Carrying a lower bound's operators from one geometry to the next: 6 electrons in 6 orbitals of ketene with its C1–H4 and C1–H5 bonds stretched to 1.75 Å

Ketene (C₂H₂O, SMILES C=C=O, with its heavy atoms numbered from the left), with its C1–H4 and C1–H5 bonds stretched from 1.07 to 1.75 Å. Bond lengths in Å: C1–C2 1.29; C2–O 1.16. We keep 6 electrons in 6 localized RHF/def2-SVP orbitals, and freeze the other 16. Filled in the mean field: 1 = σ(C1–H4), 2 = σ(C1–H5), 3 = π(C1–C2). Empty: 4 = π*(C1–C2–O), 5 = σ*(C1–H4), 6 = σ*(C1–H5).

Let a_p and b_p remove an up and a down electron from orbital p, and E_pq = a_p†a_q + b_p†b_q. Then H = Σ h_pq E_pq + ½ Σ (pq|rs) (E_pq E_rs − δ_qr E_ps) is defined by these rounded integrals, with h_pq = h_qp and (pq|rs) = (qp|rs) = (rs|pq). Any others are set to zero. That can drop small repulsion integrals. With that and the rounding, this H is only a model of the active space. Energies are in millihartree.
h11 = −2325, h22 = −2325, h33 = −2306, h44 = −1727, h55 = −1985, h66 = −1985, h12 = −124, h15 = −376, h16 = −10, h25 = −10, h26 = −376, h34 = −284, h56 = 26
(11|11) = 505, (11|22) = 312, (11|33) = 356, (11|44) = 317, (11|55) = 505, (11|66) = 312, (22|22) = 505, (22|33) = 356, (22|44) = 317, (22|55) = 312, (22|66) = 505, (33|33) = 485, (33|44) = 454, (33|55) = 351, (33|66) = 351, (44|44) = 501, (44|55) = 311, (44|66) = 311, (55|55) = 548, (55|66) = 314, (66|66) = 548
(12|12) = 16, (13|13) = 20, (14|14) = 15, (15|15) = 157, (16|16) = 16, (23|23) = 20, (24|24) = 15, (25|25) = 16, (26|26) = 157, (34|34) = 119, (35|35) = 13, (36|36) = 13, (56|56) = 16
(11|12) = 23, (11|15) = 21, (11|16) = −13, (11|25) = 29, (11|26) = 87, (11|34) = 72, (22|12) = 23, (22|15) = 87, (22|16) = 29, (22|25) = −13, (22|26) = 21, (22|34) = 72, (33|12) = 12, (33|15) = 104, (33|26) = 104, (33|34) = 25, (33|56) = −26, (44|15) = 89, (44|26) = 89, (44|34) = −42, (44|56) = −22, (55|12) = 17, (55|16) = −15, (55|25) = 28, (55|26) = 92, (55|34) = 77, (66|12) = 17, (66|15) = 92, (66|16) = 28, (66|25) = −15, (66|34) = 77
(12|15) = 20, (12|26) = 20, (12|34) = 20, (13|14) = 15, (13|35) = 15, (13|45) = 13, (14|35) = 12, (14|45) = 12, (15|26) = 44, (15|34) = 37, (15|56) = −17, (23|24) = 15, (23|36) = 15, (23|46) = 13, (24|36) = 12, (24|46) = 12, (26|34) = 37, (26|56) = −17, (35|45) = 12, (36|46) = 12

E₀ is the lowest energy of this finite-basis H for 6 electrons with total spin 0. ⟨H⟩ is linear in the moments γ_pq = ⟨E_pq⟩ and Γ(pq|rs) = ⟨E_pq E_rs⟩ − δ_qr γ_ps, the spin-free one- and two-electron reduced density matrices (RDMs). As H is real, we can take the state to be real, with γ_pq = γ_qp and Γ(pq|rs) = Γ(rs|pq) = Γ(qp|sr). Minimizing ⟨H⟩ over all values of the moments that meet a chosen set of necessary conditions is a semidefinite program, and gives a lower bound (the variational 2-RDM method, or bootstrap).

Our operators are the excitations E_pq, the triplet excitations M_pq = √6 b_p†a_q, the singlet pairs S_pq = b_q a_p + b_p a_q, the triplet pairs T_pq = √6 a_q a_p, the hole pairs S† and T†, and c_p = √2 a_p and c†. The square roots only clear fractions. Averaging a state over all directions of its spin leaves γ and Γ unchanged, so we always do so, for trial states too. Then γ and Γ determine the averages of our operators' products. Normal ordering gives
⟨E_pq†E_rs⟩ = δ_pr γ_qs + Γ(qp|rs)
⟨M_pq†M_rs⟩ = 3δ_pr γ_qs − Γ(qp|rs) − 2Γ(qs|rp)
⟨S_pq†S_rs⟩ = Γ(pr|qs) + Γ(ps|qr)
⟨T_pq†T_rs⟩ = Γ(pr|qs) − Γ(ps|qr)
For holes, add 2δ_pq w_rs + 2δ_rs w_pq − δ_ps w_rq − δ_rq w_ps to each Γ(pq|rs), where w = δ − γ.

The N-representability conditions that we impose are:
- Sum rules, two for the number of electrons and one for the total spin: Σ γ_pp = 6, Σ_r Γ(pq|rr) = 5γ_pq and Σ_r Γ(pr|rq) = −γ_pq.
- Box bounds: 0 ≤ γ_pp ≤ 2, 0 ≤ Γ(pp|qq) ≤ 4, and any other γ is within ±1 and Γ within ±2.
- ⟨A†A⟩ ≥ 0 for each single operator A above.
- The square O†O has ⟨O†O⟩ ≥ 0 for every real combination O of the operators in a chosen basis, so that their moment matrix ⟨A†B⟩ is positive semidefinite. It has a block for each type of operator, and the constant 1 counts as type E. Complete blocks give the P (S, T), Q (S†, T†) and G (E, M) conditions.

This H is small enough to diagonalize, so we do that first. To make a trial state, we take the main kets of the exact lowest state, and optimize and round their amplitudes. This trial state, which we don't normalize, gives an upper bound. In its kets, pq creates the singlet pair a_p†b_q† + a_q†b_p†, and pp creates a_p†b_p†.
ψ = 200|11 22 33⟩ − 41|11 33 66⟩ − 41|22 33 55⟩ − 26|11 22 44⟩ − 10|11 25 33⟩ − 10|16 22 33⟩ + 9|33 55 66⟩ + 7|11 23 46⟩ + 7|13 22 45⟩ + 6|11 44 66⟩ + 6|22 44 55⟩ − 4|11 26 33⟩ − 4|15 22 33⟩ − 4|15 26 33⟩ − 2|11 22 34⟩ − 2|11 22 55⟩ − 2|11 22 66⟩ − 2|11 33 44⟩ − 2|13 45 66⟩ − 2|22 33 44⟩ − 2|23 46 55⟩ + |12 33 56⟩ + |15 26 44⟩ + |15 33 66⟩ + |26 33 55⟩ − |44 55 66⟩
Its energy is U ≈ −8528.439, and its correlation energy, counted from the determinant of its most occupied natural orbitals, is 93. The orbitals hold 1.91, 1.91, 1.96, 0.04, 0.09 and 0.09 electrons. By the gap we mean U minus the lower bound, and by a gain or loss a rise or fall of the lower bound. We also solve with complete blocks beforehand, and use that bound and E₀ to judge our progress and decide when to stop.

We start from the 111 operators that come nearest to annihilating ψ, and add 8 by a quick search that, after each solve, takes the candidate with the highest estimated gain per operator. That gives this basis:
Block E: all but the constant, E11, E22, E33, E41, E42, E52 and E61
Block M: all but M41, M42, M43, M51, M52, M53, M61, M62 and M63
Block S: all but S11, S12, S13, S22, S23 and S33
Block S†: all but S45†, S46† and S56†
Block T: all but T12, T13 and T23
Block T†: all but T45†, T46† and T56†
Block c: c4, c5, c6
Block c†: c1†, c2†, c3†
The bound is then −8598.8.

At each step we look for single operators or small groups that would rule out the current minimizer, and shortlist them, mainly by cheap estimates that use ψ. We try each candidate by solving again, and keep the one that raises the bound most per operator. Those that we show or work through are picked afterwards: the winner, and a sample that favours large gains and violations. Choices are made before rounding, and ties or very near ties are broken arbitrarily. Gains, losses and computed bounds follow from the rounded gaps, so a very small gain or loss shows as zero. Moments, matrix entries, weights and other diagnostics are each rounded from unrounded values, so they can disagree in the last digits, or show as zero when small. Numbers are computed in floating point unless they are called proved. Proved bounds are rounded outwards, and the windows between them come from the printed numbers, as do percentages. By the minimizer we mean the optimal moments, taken near their analytic centre if they aren't unique.

The dual solution is a certificate: it writes ⟨H⟩ as the bound plus nonnegative terms, such as weighted squares. A term's slack is its value in ψ, so the slacks add up to the gap and show where the bound, or ψ, falls short. In a tight certificate, an operator's square can therefore have a large weight only if the operator nearly annihilates ψ. A certificate's split into squares isn't unique, so squares that we quote in different places can come from different splits. If a square averages to −v at the minimizer, forcing it up to zero should raise the bound by about kv²/2, where k is its stiffness. A new operator often gains more than that, since it allows other squares too. One extra solve gives the stiffness of every square: 1/k = gᵀ(∇²Φ)⁻¹g, where g is the gradient of that average with respect to the independent moments, and Φ = −μ Σ log det is the interior-point solver's barrier, summed over the blocks and scalar inequalities, at the central path's point with μ = gap/200. These estimates can be a poor guide, so we leave them out at steps where box bounds account for much of the gap.

Step 1. The gap is 70.4. We try 25 candidates, and show 12.
Slack in each block or other part of the certificate, leaving out any that rounds to zero: E 38, M 4, S 13, S† 11, T 1, T† 3.
Terms with most slack, taking at most one from each block: the square of E12 − E21 − 0.89 E55 + 0.89 E66 + … with weight 13 has 12; the square of S55 + S66 − 0.57 S15 − 0.57 S26 + … with weight 20 has 6.
(a) The minimizer has γ16 = −0.35 (−0.09 in ψ; coefficient −20 in ⟨H⟩, counting every term with this moment) and γ25 = −0.35 (−0.09 in ψ; coefficient −20 in ⟨H⟩). For A = T15†, B = T26† and C = T56†,
⟨A†A⟩ = 6 − 3γ11 − 3γ55 + Γ(11|55) − Γ(15|51) = 0.01
⟨A†B⟩ = Γ(12|56) − Γ(16|52) = 0.00, ⟨B†B⟩ = 6 − 3γ22 − 3γ66 + Γ(22|66) − Γ(26|62) = 0.01
⟨A†C⟩ = 3γ16 + Γ(15|56) − Γ(16|55) = −1.03, ⟨B†C⟩ = −3γ25 + Γ(25|66) − Γ(26|65) = 1.03, ⟨C†C⟩ = 6 − 3γ55 − 3γ66 + Γ(55|66) − Γ(56|65) = 4.76
So O = A − B + 0.4C has ⟨O†O⟩ = −0.87, against 0.52 in ψ.
Adding T56† would give the enlarged matrix the lowest eigenvalue −0.42, whose eigenvector's square has stiffness 21, which suggests a gain of 1.9. It gains 12.9.
(b) The minimizer has γ16 = −0.35 (−0.09 in ψ; coefficient −20 in ⟨H⟩), γ25 = −0.35 (−0.09 in ψ; coefficient −20 in ⟨H⟩), γ55 = 0.21, γ66 = 0.21, Γ(16|52) = 0.00, Γ(16|61) = −0.17 and Γ(25|52) = −0.17. For O = E16 + E25 + 0.6,
⟨O†O⟩ = [γ66 + Γ(16|61)] + [γ55 + Γ(25|52)] + 0.36 + 2Γ(16|52) + 1.2γ16 + 1.2γ25 = 0.04 + 0.04 + 0.36 + 0.00 − 0.42 − 0.42 = −0.40, against 0.19 in ψ.
Adding the constant would give eigenvalue −0.21 and stiffness 330, so we expect 7.3. It gains 8.6.
(c) The minimizer has Γ(15|15) = −0.54 (−0.39 in ψ; coefficient 157 in ⟨H⟩), Γ(55|55) = 0.02 (0.08 in ψ) and Γ(11|11) = 1.77. For O = S55 + 0.3 S11,
⟨O†O⟩ = 2Γ(55|55) + 0.18Γ(11|11) + 1.2Γ(15|15) = 0.04 + 0.32 − 0.65 = −0.29, against 0.035 in ψ.
Adding S11 would give eigenvalue −0.35 and stiffness 220, so we expect 13. It gains 15.5.
Gains from other candidates: E11 → 9.8; E22 → 9.8; M42 → 0.6; M52 → 3.9; S12 → 9.6; S22 → 15.5; S45† → 3.8; S56† → 10.6; T12 → 14.4.
We keep S11, which takes a singlet pair from σ(C1–H4). To see why S55 and S11 go together, note that S55|22 33 55⟩ = S11|11 22 33⟩. These kets have amplitudes −41 and 200 in ψ, so they cancel in S55 + 0.2 S11. Its square averages to 0.0015 in ψ, against 0.16 for S55 alone. The new certificate has S11 in the square of S55 − 0.4 S15 + 0.26 S11 + 0.21 S25 + …, with weight 67, and its cross terms with S11 supply 71 of the coefficient 157 of Γ(15|15) in ⟨H⟩.

Step 2. The gap is 54.9. We try 29 candidates.
As a check, we then solve for each operator not yet in block E, with these gains: the constant → 5.2; E11 → 5.4; E22 → 6.0; E33 → 5.1; E41 → 2.1; E42 → 1.0; E52 → 0.0; E61 → 0.9.
And for each not yet in block M: M41 → 0.7; M42 → 1.1; M43 → 3.4; M51 → 2.2; M52 → 1.6; M53 → 0.4; M61 → 2.1; M62 → 1.8; M63 → 0.4.
And for each not yet in block S: S12 → 6.6; S13 → 2.8; S22 → 10.8; S23 → 0.2; S33 → 8.4.
And for each not yet in block S†: S45† → 4.1; S46† → 2.3; S56† → 8.1.
And for each not yet in block T: T12 → 11.9; T13 → 0.0; T23 → 0.0.
And for each not yet in block T†: T45† → 0.0; T46† → 0.0; T56† → 10.8.
The best of these is also the best of our candidates. We keep T12, which takes a triplet pair from σ(C1–H4) and σ(C1–H5). Note that T26|16 22 33⟩ = −T12|11 22 33⟩. These kets have amplitudes −10 and 200 in ψ, so they cancel in T26 − 0.05 T12. Its square averages to 0.0082 in ψ, against 0.021 for T26 alone. The new certificate has T12 in the square of T26 − 0.68 T15 − 0.12 T12 − 0.06 T34 + …, with weight 59, and its cross terms with T12 supply 14 of the coefficient 58 of Γ(16|22) in ⟨H⟩.

In tables, O combines the new operators, and perhaps some already in the basis, so that its square has a negative average at the minimizer.

Steps 3 to 7, showing only what we keep:
step | gap | add | O | ⟨O†O⟩ | in ψ | gain
3 | 43.0 | S22 | S66 + 0.3 S22 | −0.24 | 0.035 | 9.7
4 | 33.3 | S33 | S44 + 0.2 S33 | −0.15 | 0.021 | 7.4
5 | 25.94 | E33 | E15 + E26 + 0.3 E51 + 0.3 E62 + 0.1 E33 + 0.1 E43 | −0.066 | 0.033 | 2.99
6 | 22.95 | M43, M51, M62 | M34 + 0.9 M15 − 0.3 M43 − 0.3 M51 − 0.2 M62 | −1.0 | 0.32 | 7.92
7 | 15.03 | 1 | E44 + 0.94 E33 + 0.8 E15 + 0.2 E51 − 1.9 | −0.062 | 0.011 | 2.65

With 9 operators added, the gap is 12.38. We stop here, and accept this gap against the 7.05 that complete blocks would leave. We try removing each operator in turn, and drop 48 that add little. We keep these, with a gap of 13.27:
Block E: all but E11, E22, E41, E42, E52 and E61
Block M: M11, M15, M16, M22, M25, M26, M34, M43, M44, M51, M55, M62, M65, M66
Block S: all but S12, S13, S14, S23, S24, S35, S36, S45 and S46
Block S†: S11†, S12†, S15†, S16†, S22†, S25†, S26†, S33†, S44†, S55†, S66†
Block T: T12, T15, T26, T56
Block T†: T13†, T15†, T16†, T23†, T25†, T26†, T34†, T36†

The sum-of-squares certificate for the conditions that we chose, rounded to rational numbers and verified in exact arithmetic, proves E₀ ≥ −8541.72. These are some of its main squares:
weight | operator | slack
149 | E34 − 0.52 E44 − 0.39 E33 + 0.83 + … | 1.3
109 | E26 + 0.29 E33 + 0.26 E15 − 0.54 + … | 1.1
99 | E15 + 0.23 E33 + 0.2 E51 − 0.41 + … | 0.9
55 | S55 − 0.62 S15 + 0.24 S25 + 0.21 S11 + … | 0.4
The sum E33 + E44 counts the electrons in π(C1–C2) and π*(C1–C2–O) together, and that number fluctuates much less than its parts: its variance is 0.0014 in ψ, against 0.075 for E44 alone.
Note that E15|22 33 55⟩ = E51|11 22 33⟩. These kets have amplitudes −41 and 200 in ψ, so they cancel in E15 + 0.2 E51. Its square averages to 0.0085 in ψ, against 0.088 for E15 alone.
Since S15 takes an electron from the nearly empty σ*(C1–H4), it nearly annihilates ψ, and its square averages to only 0.012 there.

With the trial state, we have proved −8541.72 ≤ E₀ ≤ −8528.43, a window of 13.29, or 14% of ψ's correlation energy. Our earlier diagonalization gave E₀ ≈ −8529.46, so the lower bound is off by 12.26 and the upper by 1.03.

The next geometry: 6 electrons in 6 orbitals of ketene with its C1–H4 and C1–H5 bonds stretched to 2.10 Å. The orbitals are now 1 = σ′(H4–C1–H5), 2 = σ(H4–C1–H5), 3 = π(C1–C2), 4 = π*(C1–C2–O), 5 = σ*(C1–H4), 6 = σ*(C1–H5). We number each geometry's orbitals to match the last as well as we can, by their names, integrals and mean-field density, and carry each operator over by those numbers. H now has these integrals:
h11 = −1974, h22 = −2310, h33 = −2244, h44 = −1678, h55 = −1901, h66 = −1901, h15 = −272, h16 = 272, h25 = −278, h26 = −278, h34 = −263, h56 = 80
(11|11) = 333, (11|22) = 349, (11|33) = 312, (11|44) = 283, (11|55) = 351, (11|66) = 351, (22|22) = 454, (22|33) = 366, (22|44) = 323, (22|55) = 393, (22|66) = 393, (33|33) = 488, (33|44) = 456, (33|55) = 333, (33|66) = 333, (44|44) = 501, (44|55) = 296, (44|66) = 296, (55|55) = 504, (55|66) = 286, (66|66) = 504
(12|12) = 80, (15|15) = 97, (16|16) = 97, (23|23) = 31, (24|24) = 27, (25|25) = 80, (26|26) = 80, (34|34) = 120, (56|56) = 21
(11|15) = 18, (11|16) = −18, (11|34) = 41, (22|15) = 50, (22|16) = −50, (22|25) = 75, (22|26) = 75, (22|34) = 94, (33|15) = 81, (33|16) = −81, (33|25) = 74, (33|26) = 74, (33|34) = 25, (33|56) = −42, (44|15) = 68, (44|16) = −68, (44|25) = 63, (44|26) = 63, (44|34) = −41, (44|56) = −35, (55|12) = 86, (55|15) = −34, (55|16) = −80, (55|25) = 18, (55|26) = 43, (55|34) = 70, (66|12) = −86, (66|15) = 80, (66|16) = 34, (66|25) = 43, (66|26) = 18, (66|34) = 70
(12|15) = −40, (12|16) = −40, (15|25) = 68, (15|26) = 21, (15|34) = 22, (15|56) = −28, (16|25) = −21, (16|26) = −68, (16|34) = −22, (16|56) = 28, (23|24) = 28, (25|26) = 32, (25|34) = 32, (26|34) = 32

As before, we first diagonalize H, solve with complete blocks, and make a trial state:
ψ = 100|11 22 33⟩ − 18|22 33 55⟩ − 18|22 33 66⟩ − 13|11 22 44⟩ + 13|12 33 55⟩ − 13|12 33 66⟩ − 11|11 33 55⟩ − 10|11 33 66⟩ + 7|33 55 66⟩ − 5|22 33 56⟩ − 3|15 22 33⟩ + 3|16 22 33⟩ − 2|11 22 34⟩ − 2|11 25 34⟩ − 2|11 26 34⟩ − 2|11 33 44⟩ − 2|11 33 56⟩ + 2|11 44 55⟩ + 2|11 44 66⟩ − 2|12 44 55⟩ + 2|12 44 66⟩ − 2|15 26 33⟩ + 2|16 25 33⟩ + 2|22 44 55⟩ + 2|22 44 66⟩ + 2|25 33 66⟩ + 2|26 33 55⟩ − |15 33 66⟩ + |22 34 55⟩ + |22 34 66⟩
Its energy is U ≈ −8010.372, and its correlation energy, counted from the determinant of its most occupied natural orbitals, is 114. The orbitals hold 1.81, 1.89, 1.96, 0.04, 0.16 and 0.15 electrons, each rounded separately.

With the same 80 operators, the bound is −8144.8 and the gap is 134.4. This is what removing some of them would lose, for the last H and for this one:
operator | loss before | loss now
E16 | 0.22 | 133.2
E26 | 60.4 | 34.6
M43 | 5.71 | 8.6
M51 | 3.53 | 4.5
S44† | 1.06 | 5.0
S55† | 12.84 | 37.3

Step 1. The gap is 134.4. We try 29 candidates.
Slack by part: single operators 5, E 59, M 30, S 14, S† 23, T 3.
Terms with most slack: the square of E25 − 0.71 E16 + 0.7 E34 − 1.22 + … with weight 51 has 42; the square of S12† − 0.8 S16† − 0.47 S15† + 0.35 S55† + … with weight 52 has 15.
As a check, we then solve for each operator not yet in block E, with these gains: E11 → 38.2; E22 → 38.2; E41 → 0.1; E42 → 0.6; E52 → 49.9; E61 → 40.0.
And for each not yet in block M: M12 → 2.0; M13 → 0.0; M14 → 0.0; M21 → 6.1; M23 → 0.0; M24 → 0.0; M31 → 0.0; M32 → 0.0; M33 → 0.0; M35 → 0.0; M36 → 0.0; M41 → 0.0; M42 → 0.0; M45 → 0.0; M46 → 0.0; M52 → 4.7; M53 → 0.0; M54 → 0.0; M56 → 1.4; M61 → 9.3; M63 → 0.0; M64 → 0.0.
And for each not yet in block T†: T12† → 0.0; T14† → 13.3; T24† → 7.9; T35† → 0.1; T45† → 0.2; T46† → 0.2; T56† → 0.0.
The best of these is also the best of our candidates. We keep E52, which moves an electron from σ(H4–C1–H5) to σ*(C1–H4).

Step 2. The gap is 84.5. We try 27 candidates, and show 11.
Slack by part: single operators 3, E 43, M 11, S 9, S† 19.
Terms with most slack: the square of E16 − 0.71 E34 − 0.61 E25 + 1.2 + … with weight 52 has 28; the square of S12† − 0.53 S11† − 0.51 S16† − 0.5 S66† + … with weight 45 has 12.
(a) The minimizer has Γ(22|34) = −1.11 (−0.07 in ψ; coefficient 188 in ⟨H⟩), Γ(11|34) = 0.67 (−0.06 in ψ; coefficient 82 in ⟨H⟩), γ11 = 1.57, γ22 = 1.69, γ44 = 0.17, Γ(11|11) = 1.39, Γ(11|22) = 2.96, Γ(22|22) = 1.44 and Γ(34|43) = −0.04. For O = E34 − 0.7 E11 + 0.7 E22,
⟨O†O⟩ = [γ44 + Γ(34|43)] + 0.49[γ11 + Γ(11|11)] + 0.49[γ22 + Γ(22|22)] − 1.4Γ(11|34) + 1.4Γ(22|34) − 0.98Γ(11|22) = 0.13 + 1.45 + 1.53 − 0.94 − 1.55 − 2.90 = −2.28, against 0.18 in ψ.
Adding E11 and E22 would give eigenvalue −1.6 and stiffness 13, so we expect 17. They gain 36.1, and separately they gain 36.1 and 36.1.
(b) The minimizer has Γ(11|34) = 0.67 (−0.06 in ψ; coefficient 82 in ⟨H⟩). For A = E34, B = E11 and C = E33,
⟨A†A⟩ = γ44 + Γ(34|43) = 0.13
⟨A†B⟩ = Γ(11|34) = 0.67, ⟨B†B⟩ = γ11 + Γ(11|11) = 2.95
⟨A†C⟩ = γ34 + Γ(33|34) = −0.18, ⟨B†C⟩ = Γ(11|33) = 2.91, ⟨C†C⟩ = γ33 + Γ(33|33) = 3.56
So O = A − 0.7B + 0.5C has ⟨O†O⟩ = −0.69, against 0.29 in ψ.
Adding E11 would give eigenvalue −0.74 and stiffness 45, so we expect 12. It gains 36.1.
(c) For O = E34 + 0.3 E22,
⟨O†O⟩ = [γ44 + Γ(34|43)] + 0.09[γ22 + Γ(22|22)] + 0.6Γ(22|34) = 0.13 + 0.28 − 0.67 = −0.26, against 0.33 in ψ.
Adding E22 would give eigenvalue −0.91 and stiffness 36, so we expect 15. It gains 36.1.
Gains from other candidates: E61 → 24.2; M52 → 0.4; M61 → 3.6; S12 → 15.8; S13†, S14† and S46† → 19.1; S23† and S24† → 21.7; T24† → 13.2; T35† → 0.1.
We keep E11, which counts the electrons in σ′(H4–C1–H5).

Step 3. The gap is 48.4. We try 23 candidates, and show 7.
Terms with most slack: the square of E16 − 0.57 E34 − 0.48 E15 − 0.48 E25 + … with weight 71 has 20; the square of S12† − 0.86 S11† − 0.53 S66† − 0.52 S22† + … with weight 32 has 6.
The off-diagonal moments that lower the minimizer's energy most, relative to ψ, are γ25 = 0.09 (0.01 in ψ; coefficient −556 in ⟨H⟩), γ16 = 0.01 (0.05 in ψ; coefficient 544 in ⟨H⟩) and Γ(16|34) = 0.42 (0.00 in ψ; coefficient −44 in ⟨H⟩).
add | lowest eigenvector of the enlarged matrix | eigenvalue −v | eigenvector's square in ψ | k | kv²/2 | gain
E42 | 0.7 E24 + 0.6 E32 − 0.3 E36 + 0.06 E42 + … | −0.0058 | 0.025 | 4700 | 0.1 | 0.2
E61 | 0.5 E34 − 0.5 E16 + 0.4 E26 − 0.3 E61 + … | −0.24 | 0.091 | 580 | 17 | 27.0
M52 | 0.6 M25 + 0.6 M15 + 0.3 M34 − 0.2 M52 + … | −0.078 | 0.013 | 150 | 0.5 | 0.7
M61 | 0.7 M16 − 0.5 M26 − 0.3 M61 − 0.3 M34 + … | −0.27 | 0.10 | 76 | 2.8 | 6.7
S12 | 0.8 S66 − 0.4 S55 − 0.4 S12 + 0.2 S56 + … | −0.27 | 0.024 | 210 | 7.7 | 11.9
S56† | 0.7 S22† − 0.5 S12† + 0.3 S26† + 0.2 S56† + … | −0.081 | 0.074 | 250 | 0.8 | 2.2
T14†, T35† | 0.7 T35† − 0.6 T36† − 0.3 T13† + 0.2 T14† + … | −0.034 | 0.10 | 72 | <0.1 | 0.1
We keep E61, which moves an electron from σ′(H4–C1–H5) to σ*(C1–H5). Note that E16|22 33 66⟩ = E61|11 22 33⟩. These kets have amplitudes −18 and 100 in ψ, so they cancel in E16 + 0.18 E61. Its square averages to 0.050 in ψ, against 0.11 for E16 alone. The new certificate has E61 in the square of E16 − 0.89 E26 + 0.49 E66 + 0.34 E61 + …, with weight 92, and its cross terms with E61 supply 63 of the coefficient 97 of Γ(16|16) in ⟨H⟩.

With 3 operators added, the gap is 21.36. We stop here, and accept this gap against the 11.98 that complete blocks would leave. We try removing each operator in turn, and drop 25 that add little. We keep these, with a gap of 23.00:
Block E: all but E13, E14, E22, E31, E35, E36, E41, E42, E45, E46, E53, E54, E63 and E64
Block M: M11, M16, M22, M25, M34, M43, M44, M55, M66
Block S: S11, S15, S16, S22, S25, S26, S33, S44, S55, S56, S66
Block S†: S11†, S12†, S15†, S16†, S22†, S25†, S26†, S33†, S44†, S55†, S66†
Block T†: T15†, T16†, T25†, T26†

The sum-of-squares certificate for the conditions that we chose, rounded to rational numbers and verified in exact arithmetic, proves E₀ ≥ −8033.38. These are some of its main squares:
weight | operator | slack
206 | E34 − 0.46 E44 − 0.3 E33 + 1 + … | 2.7
111 | E16 − 0.61 E26 + 0.6 E66 − 0.51 E21 + … | 2.7
110 | E15 + 0.64 E25 − 0.52 E55 + 0.38 E33 + … | 2.3
27 | S22† + 0.41 S26† + 0.41 S25† + 0.3 S11† + … | 1.2
The sum E33 + E44 counts the electrons in π(C1–C2) and π*(C1–C2–O) together, and that number fluctuates much less than its parts: its variance is 0.0013 in ψ, against 0.071 for E44 alone.

With the trial state, we have proved −8033.38 ≤ E₀ ≤ −8010.37, a window of 23.01, or 20% of ψ's correlation energy. Our earlier diagonalization gave E₀ ≈ −8013.42, so the lower bound is off by 19.96 and the upper by 3.05.

The next geometry: 6 electrons in 6 orbitals of ketene with its C1–H4 and C1–H5 bonds stretched to 2.55 Å. The orbitals are now 1 = σ(H4–C1–H5), 2 = sp(C1), 3 = π(C1–C2), 4 = π*(C1–C2), 5 = σ*(H4–C1–H5), 6 = σ*′(H4–C1–H5). H now has these integrals:
h11 = −1679, h22 = −2258, h33 = −2170, h44 = −1631, h55 = −1586, h66 = −2009, h16 = 366, h25 = 356, h34 = −252
(11|11) = 294, (11|22) = 295, (11|33) = 255, (11|44) = 236, (11|55) = 315, (11|66) = 310, (22|22) = 487, (22|33) = 381, (22|44) = 343, (22|55) = 312, (22|66) = 436, (33|33) = 489, (33|44) = 460, (33|55) = 235, (33|66) = 405, (44|44) = 500, (44|55) = 215, (44|66) = 363, (55|55) = 364, (55|66) = 310, (66|66) = 481
(12|12) = 55, (13|13) = 6, (14|14) = 3, (15|15) = 132, (16|16) = 86, (23|23) = 35, (24|24) = 33, (25|25) = 86, (26|26) = 58, (34|34) = 123, (35|35) = 7, (36|36) = 15, (45|45) = 8, (46|46) = 10, (56|56) = 78
(11|16) = 2, (11|25) = 4, (11|34) = 30, (22|16) = −93, (22|25) = −121, (22|34) = 103, (33|16) = −105, (33|25) = −98, (33|34) = 21, (44|16) = −86, (44|25) = −86, (44|34) = −38, (55|16) = 30, (55|25) = 14, (55|34) = 43, (66|16) = −104, (66|25) = −91, (66|34) = 85
(12|15) = 64, (12|26) = −20, (12|56) = 60, (13|14) = 2, (13|36) = −8, (13|46) = −6, (14|36) = −6, (14|46) = −4, (15|26) = 29, (15|56) = 88, (16|25) = 73, (16|34) = −34, (23|24) = 32, (23|35) = −15, (23|45) = −16, (24|35) = −14, (24|45) = −16, (25|34) = −41, (26|56) = −9, (35|45) = 7, (36|46) = 11

As before, we first diagonalize H, solve with complete blocks, and make a trial state:
ψ = 100|11 22 33⟩ − 48|22 33 55⟩ + 22|12 33 56⟩ − 13|11 22 44⟩ − 11|11 33 55⟩ − 11|11 33 66⟩ + 11|33 55 66⟩ + 8|11 25 33⟩ + 8|15 26 33⟩ − 8|22 33 66⟩ + 7|22 44 55⟩ − 5|25 33 66⟩ − 4|11 23 45⟩ − 3|12 44 56⟩ − 3|13 22 46⟩ + 3|16 33 55⟩ − |12 36 45⟩ + |13 24 56⟩ + |13 46 55⟩ − |15 26 44⟩ + |23 45 66⟩
Its energy is U ≈ −7568.984, and its correlation energy, counted from the determinant of its most occupied natural orbitals, is 159. The orbitals hold 1.54, 1.83, 1.96, 0.04, 0.47 and 0.16 electrons.

With the same 58 operators, the bound is −7875 and the gap is 306. This is what removing some of them would lose, for the last H and for this one:
operator | loss before | loss now
E16 | 57.8 | 141
E23 | 0.88 | 0
E44 | 49.7 | 56
S16 | 0.80 | 0
S15† | 1.78 | 0
S44† | 0.64 | 1
T15† | 2.52 | 0
T16† | 2.45 | 0

Step 1. The gap is 306. We try 19 candidates, and show 9.
Off the diagonal, the energy is lowered most by γ16 = −0.10 (−0.01 in ψ; coefficient 732 in ⟨H⟩), Γ(23|54) = 2 (0.00 in ψ; coefficient −32 in ⟨H⟩) and Γ(24|53) = 2 (0.00 in ψ; coefficient −28 in ⟨H⟩).
add | O | ⟨O†O⟩ | in ψ | gain
E36, E64 | E36 + E64 | −4.0 | 0.05 | 44
E45 | E23 − E45 | −3.3 | 0.64 | 63
E53 | E24 − 0.5 E53 | −0.44 | 0.32 | 15
E54 | E32 − E54 | −3.9 | 0.08 | 67
M24, M35 | M24 + M35 | −12 | <0.1 | 95
S12 | S56 + 0.7 S15 + 0.5 S12 | −0.40 | 0.058 | 4
S34 | S16 − S34 | −7.9 | 0.15 | 242
S34† | S25† − S34† | −7.9 | 0.17 | 243
S56† | S12† + 0.7 S15† + 0.6 S56† | −0.30 | 0.090 | 2
We keep S34†, which puts a singlet pair into π(C1–C2) and π*(C1–C2). Since S34† puts an electron into the nearly full π(C1–C2), it nearly annihilates ψ, and its square averages to only 0.0037 there. The new certificate has S34† in the square of S34† + 0.65 S22† + 0.52 S33† − 0.51 S25† + …, with weight 28, and its cross terms with S34† supply all of the coefficient −28 of Γ(24|53) in ⟨H⟩.

Step 2. The gap is 62.9. We try 17 candidates, and show 7.
Slack by part: box bounds 8, single operators 2, E 19, M 26, S 4, S† 4.
Terms with most slack: the square of M25 − 0.59 M55 − 0.53 M11 − 0.42 M66 + … with weight 20 has 21; 4.0(2 − Γ(23|54)) has 8; the square of E16 + 0.92 E55 + 0.76 E25 − 1.51 + … with weight 76 has 7.
(a) The minimizer has Γ(24|35) = 0.95 (0.06 in ψ; coefficient −28 in ⟨H⟩), γ22 = 1.70, γ44 = 0.08, Γ(22|55) = 0.45, Γ(25|34) = 0.14, Γ(25|52) = −0.22, Γ(33|44) = 0 and Γ(34|43) = 0. For O = M34 + 0.4 M52,
⟨O†O⟩ = [3γ44 − 2Γ(33|44) − Γ(34|43)] + 0.16[3γ22 − 2Γ(22|55) − Γ(25|52)] − 0.8[2Γ(24|35) + Γ(25|34)] = 0.24 + 0.71 − 1.63 = −0.68, against 0.65 in ψ.
Adding M52 would give eigenvalue −0.87 and stiffness 51, so we expect 19. It gains 18.8.
(b) The minimizer has Γ(15|26) = −0.34 (−0.10 in ψ; coefficient 58 in ⟨H⟩) and Γ(15|56) = −0.21 (−0.03 in ψ; coefficient 176 in ⟨H⟩). For A = S12†, B = S15† and C = S56†,
⟨A†A⟩ = 2 − γ11 − γ22 + Γ(11|22) + Γ(12|21) = 0.44
⟨A†B⟩ = −γ25 + Γ(11|25) + Γ(12|51) = −0.11, ⟨B†B⟩ = 2 − γ11 − γ55 + Γ(11|55) + Γ(15|51) = 0.16
⟨A†C⟩ = Γ(15|26) + Γ(16|25) = −0.92, ⟨B†C⟩ = −γ16 + Γ(15|56) + Γ(16|55) = −0.21, ⟨C†C⟩ = 2 − γ55 − γ66 + Γ(55|66) + Γ(56|65) = 1.66
So O = A + 0.7B + 0.6C has ⟨O†O⟩ = −0.32, against 0.090 in ψ.
Adding S56† would give eigenvalue −0.20 and stiffness 74, so we expect 1.5. It gains 2.0.
Gains from other candidates: E54 → 12.0; M24 and M35 → 8.0; S23 and S45 → 12.4; S23† and S45† → 14.3; T34† → 7.8.
We keep M52, which moves an electron from sp(C1) to σ*(H4–C1–H5) and flips its spin. The new certificate has M52 in the square of M34 − 0.44 M16 − 0.28 M22 + 0.22 M52 + …, with weight 30, and its cross terms with M52 supply −26 of the coefficient −28 of Γ(24|35) in ⟨H⟩.

Step 3. The gap is 44.1. We try 16 candidates, and show 10.
Slack by part: box bounds 8.3, single operators 1.4, E 15.1, M 11.2, S 3.1, S† 4.4, T† 0.6.
(a) The minimizer has Γ(23|54) = 2 (0.00 in ψ; coefficient −32 in ⟨H⟩) and Γ(24|53) = −1.97 (0.00 in ψ; coefficient −28 in ⟨H⟩). For A = T25† and B = T34†,
⟨A†A⟩ = 6 − 3γ22 − 3γ55 + Γ(22|55) − Γ(25|52) = 0.11
⟨A†B⟩ = Γ(23|54) − Γ(24|53) = 3.97, ⟨B†B⟩ = 6 − 3γ33 − 3γ44 + Γ(33|44) − Γ(34|43) = 0.16
So O = A − B has ⟨O†O⟩ = −7.7, against 0.15 in ψ.
Adding T34† would give eigenvalue −3.8 and stiffness 6.2, so we expect 45, except that a gain can't exceed the gap. It gains 7.7.
(b) The minimizer has Γ(23|54) = 2 (0.00 in ψ; coefficient −32 in ⟨H⟩), γ22 = 1.78, γ44 = 0.09, Γ(23|32) = −1.73 and Γ(45|54) = −0.03. For O = E32 − E54,
⟨O†O⟩ = [γ22 + Γ(23|32)] + [γ44 + Γ(45|54)] − 2Γ(23|54) = 0.05 + 0.06 − 4.00 = −3.89, against 0.08 in ψ.
Adding E54 would give eigenvalue −2.0 and stiffness 37, so we expect 74, except that a gain can't exceed the gap. It gains 8.4.
(c) The minimizer has Γ(24|53) = −1.97 (0.00 in ψ; coefficient −28 in ⟨H⟩), Γ(22|55) = 0.62, Γ(25|52) = −0.24, Γ(33|44) = 0 and Γ(34|43) = 0. For O = T34 − 0.9 T25,
⟨O†O⟩ = [Γ(33|44) − Γ(34|43)] + 0.81[Γ(22|55) − Γ(25|52)] − 1.8[Γ(23|54) − Γ(24|53)] = 0.00 + 0.70 − 7.15 = −6.45, against 0.86 in ψ.
Adding T25 and T34 would give eigenvalue −3.6 and stiffness 10, so we expect 65, except that a gain can't exceed the gap. They gain 7.9.
Gains from other candidates: E35 → 8.2; E45 → 7.3; M24 and M35 → 7.9; M35 and M54 → 0.4; M61 → 5.3; S34 → 2.3; S56† → 1.5.
We keep E54, which moves an electron from π*(C1–C2) to σ*(H4–C1–H5).

Steps 4 and 5, showing only what we keep:
step | gap | add | O | ⟨O†O⟩ | in ψ | gain
4 | 35.7 | M61 | M34 − 0.6 M16 + 0.3 M61 − 0.2 M43 + 0.2 M52 | −0.50 | 0.28 | 5.8
5 | 29.91 | S12 | S56 + 0.7 S15 + 0.5 S12 | −0.37 | 0.058 | 3.42

With 5 operators added, the gap is 26.49. We stop here, and accept this gap against the 15.72 that complete blocks would leave. We try removing each operator in turn, and drop E24, S26, S12†, S15†, S26†, T15† and T26†, which add little. The gap is then 27.14.

The sum-of-squares certificate for the conditions that we chose, rounded to rational numbers and verified in exact arithmetic, proves E₀ ≥ −7596.13. These are some of its main squares:
weight | operator | slack
107 | E34 − 0.6 E44 − 0.44 E33 + 1.76 + … | 3.6
92 | E15 + 0.75 E56 + 0.56 E51 + 0.56 E21 + … | 0.7
87 | E16 + 0.78 E55 + 0.68 E11 − 1.06 + … | 1.9
67 | M34 − 0.49 M22 − 0.3 M66 − 0.27 M55 + … | 5.0

With the trial state, we have proved −7596.13 ≤ E₀ ≤ −7568.98, a window of 27.15, or 17% of ψ's correlation energy. Our earlier diagonalization gave E₀ ≈ −7571.85, so the lower bound is off by 24.28 and the upper by 2.87.

Here is a summary, with the gap that each H has if we give it the final basis, or complete blocks:
C1–H4 in Å | gap at first | added | dropped | kept | gap then | with the final basis | with complete blocks
1.75 | 70.4 | 9 | 48 | 80 | 13.27 | 549 | 7.05
2.1 | 134.4 | 3 | 25 | 58 | 23.00 | 24.07 | 11.98
2.55 | 306 | 5 | 7 | 56 | 27.14 | 27.14 | 15.72